Order of two Bloch levels at Γ in a body-centred cubic lattice with space group Im3̄m

A particle in the infinite continuum has H = −∇² + V, with

V = −0.6 C₁
C₁ = cos(x + y) + cos(x − y) + cyclic

Lengths are in units of a/2π and energies of (2πħ/a)²/2m, for a cube of side a. Reciprocal vectors G = (h, j, l) have integer entries with h + j + l even, and |G|² = h² + j² + l².

At Bloch vector k = (0, 0, 0), sector A is even under (x, y, z) → (x, −y, z) and (x, z, y), and odd under (−x, y, z). Sector B is even under (z, y, x) and (x, −y, z), and odd under (−x, y, z). Bound their lowest levels, E_A and E_B, and Δ = E_B − E_A. “+ cyclic” adds the two images, under x → y → z → x, of all the terms before it in its sum.

Bounds are rounded outwards (lower ones down, upper ones up). Percentages, and bounds on Δ for this V, come from the printed numbers.

Term by term, V ≥ v = −(0.6×6) = −3.6.

Sector A has symmetrized waves of kinetic energy 2, 4, 6, …, of which six are needed.

function | kinetic energy t | mean square
f₁ = sin x cos y + sin x cos z | 2 | 1/2
f₂ = sin 2x | 4 | 1/2
f₃ = sin 2x cos y cos z | 6 | 1/8
f₄ = sin x cos 2y cos z + sin x cos y cos 2z | 6 | 1/4
f₅ = sin 2x cos 2y + sin 2x cos 2z | 8 | 1/2
f₆ = sin 3x cos y + sin 3x cos z | 10 | 1/2

C₁f₁ = f₁ + f₂ + 2 f₃ + f₄ + (1/2) f₅
Vf₁ = −0.6 f₁ − 0.6 f₂ − 1.2 f₃ − 0.6 f₄ − 0.3 f₅
C₁f₂ = f₁ + 2 f₃ + f₆
Vf₂ = −0.6 f₁ − 1.2 f₃ − 0.6 f₆

So f₁ has energy θ = 2 − 0.6 = 1.4, and squared couplings (after normalization) w₂ = 0.6² = 0.36, w₃ = 1.2²/4 = 0.36, w₄ = 0.6²/2 = 0.18 and w₅ = 0.3² = 0.09. Orthogonal to f₁ and f₂, H ≥ t + v ≥ 6 − 3.6 = 2.4. So E = 0.8 is a lower bound if the Schur complement of H − E on f₁ and f₂ is nonnegative. Each other function lowers that by at most the product of its couplings over t + v − E, which leaves 1/2 × [[a, b], [b, c]], with
a = 0.6 − 0.54/1.6 − 0.09/3.6 ≥ 0.237
c = 3.2 − 0.36/1.6 − 0.36/5.6 ≥ 2.91
|b| = |−0.6 − 0.36/1.6| ≤ 0.825
As a > 0 and ac ≥ b², E_A ≥ 0.8. From above, f₁ + u f₂ has energy (1.4 − 1.2 u + 4 u²)/(1 + u²), and u = 0.22 gives E_A ≤ 1.27.

Sector B starts at t = 2, 6, 6, …, of which eight are needed.

function | t | mean square
g₁ = sin x sin z | 2 | 1/4
g₂ = sin 2x cos y sin z + sin x cos y sin 2z | 6 | 1/4
g₃ = sin x cos 2y sin z | 6 | 1/8
g₄ = sin 2x sin 2z | 8 | 1/4
g₅ = sin 3x sin z + sin x sin 3z | 10 | 1/2
g₆ = sin 2x cos 2y sin 2z | 12 | 1/8
g₇ = sin 3x cos 2y sin z + sin x cos 2y sin 3z | 14 | 1/4
g₈ = sin 3x cos y sin 2z + sin 2x cos y sin 3z | 14 | 1/4

C₁g₁ = g₂ + (1/2) g₄
Vg₁ = −0.6 g₂ − 0.3 g₄
C₁g₂ = g₁ + (1/2) g₂ + g₃ + g₄ + (1/2) g₅ + g₆ + (1/2) g₇ + (1/2) g₈
Vg₂ = −0.6 g₁ − 0.3 g₂ − 0.6 g₃ − 0.6 g₄ − 0.3 g₅ − 0.6 g₆ − 0.3 g₇ − 0.3 g₈

Here θ = 2, and w₂ = 0.6² = 0.36 and w₄ = 0.3² = 0.09. Keeping g₁ and g₂, with E = 1.829 below 6 − 3.6:
a = 0.171 − 0.09/2.571 ≥ 0.1359
c = 3.871 − 0.18/0.571 − 0.36/2.571 − 0.18/4.571 − 0.18/6.571 − 0.18/8.571 ≥ 3.3279
|b| = |−0.6 − 0.18/2.571| ≤ 0.6701
As a > 0 and ac ≥ b², E_B ≥ 1.829. From above, g₁ + u g₂ has energy (2 − 1.2 u + 5.7 u²)/(1 + u²), and u = 0.16 gives E_B ≤ 1.906.

So far 0.559 ≤ Δ ≤ 1.106, which already puts A lower. Now let P project on a sector's n functions of least kinetic energy, listed above or not. Ritz's upper bound ignores the rest. Schur's lower bound keeps the couplings to them, but lowers V to −3.6 among them. Aronszajn's lowers W = V + 3.6 ≥ 0 to WP(PWP)⁻¹PW, and also bounds the second level, which Temple's inequality needs.

sector | n | Ritz (upper) | Schur | Aronszajn | Temple | (upper − best lower)/splitting | time
A | 1 | 1.40 | 0.06 | 0.19 | no bound | 151% | 4 ms
A | 4 | 1.113 | 1.043 | 1.051 | 1.022 | 7.7% | 4 ms
A | 11 | 1.07557 | 1.07541 | 1.07542 | 1.07489 | 0.019% | 4 ms
A | 26 | 1.07544481 | 1.07544473 | 1.07544473 | 1.07544409 | 1.0×10⁻⁵% | 5 ms
B | 1 | 2.00 | 1.54 | 1.58 | 0.87 | 52% | 4 ms
B | 3 | 1.905 | 1.839 | 1.844 | 1.836 | 7.6% | 3 ms
B | 9 | 1.875883 | 1.875815 | 1.875817 | 1.875628 | 0.0082% | 5 ms
B | 21 | 1.87582898 | 1.87582894 | 1.87582894 | 1.87582872 | 5.0×10⁻⁶% | 4 ms

Hence 0.80038413 ≤ Δ ≤ 0.80038425, and A is lower. Among all the levels at this k (uncertified), E_A is shared by bands 2 to 4 and E_B is shared by bands 6 to 8.

First-order perturbation theory gives Δ = 0.6. Second order gives 1.4 − 0.36/2 − 0.54/4 − 0.09/6 ≈ 1.0700 for A, which is provably too low, by about 0.68% of |Δ|. For B it gives 2 − 0.36/4 − 0.09/6 ≈ 1.8950, which is provably too high, by about 2.4% of |Δ|.

With λV in place of V, the two unrounded second-order sums predict Δ ≈ 0.6 λ + 0.225 λ².

λ | predicted | certified Δ
−1 | −0.375 | [−0.386, −0.385]
0.25 | 0.164 | [0.163, 0.164]
0.5 | 0.356 | [0.354, 0.355]
1 | 0.825 | [0.800, 0.801]
2 | 2.10 | [1.80, 1.81]
4 | 6.00 | [3.42, 3.43]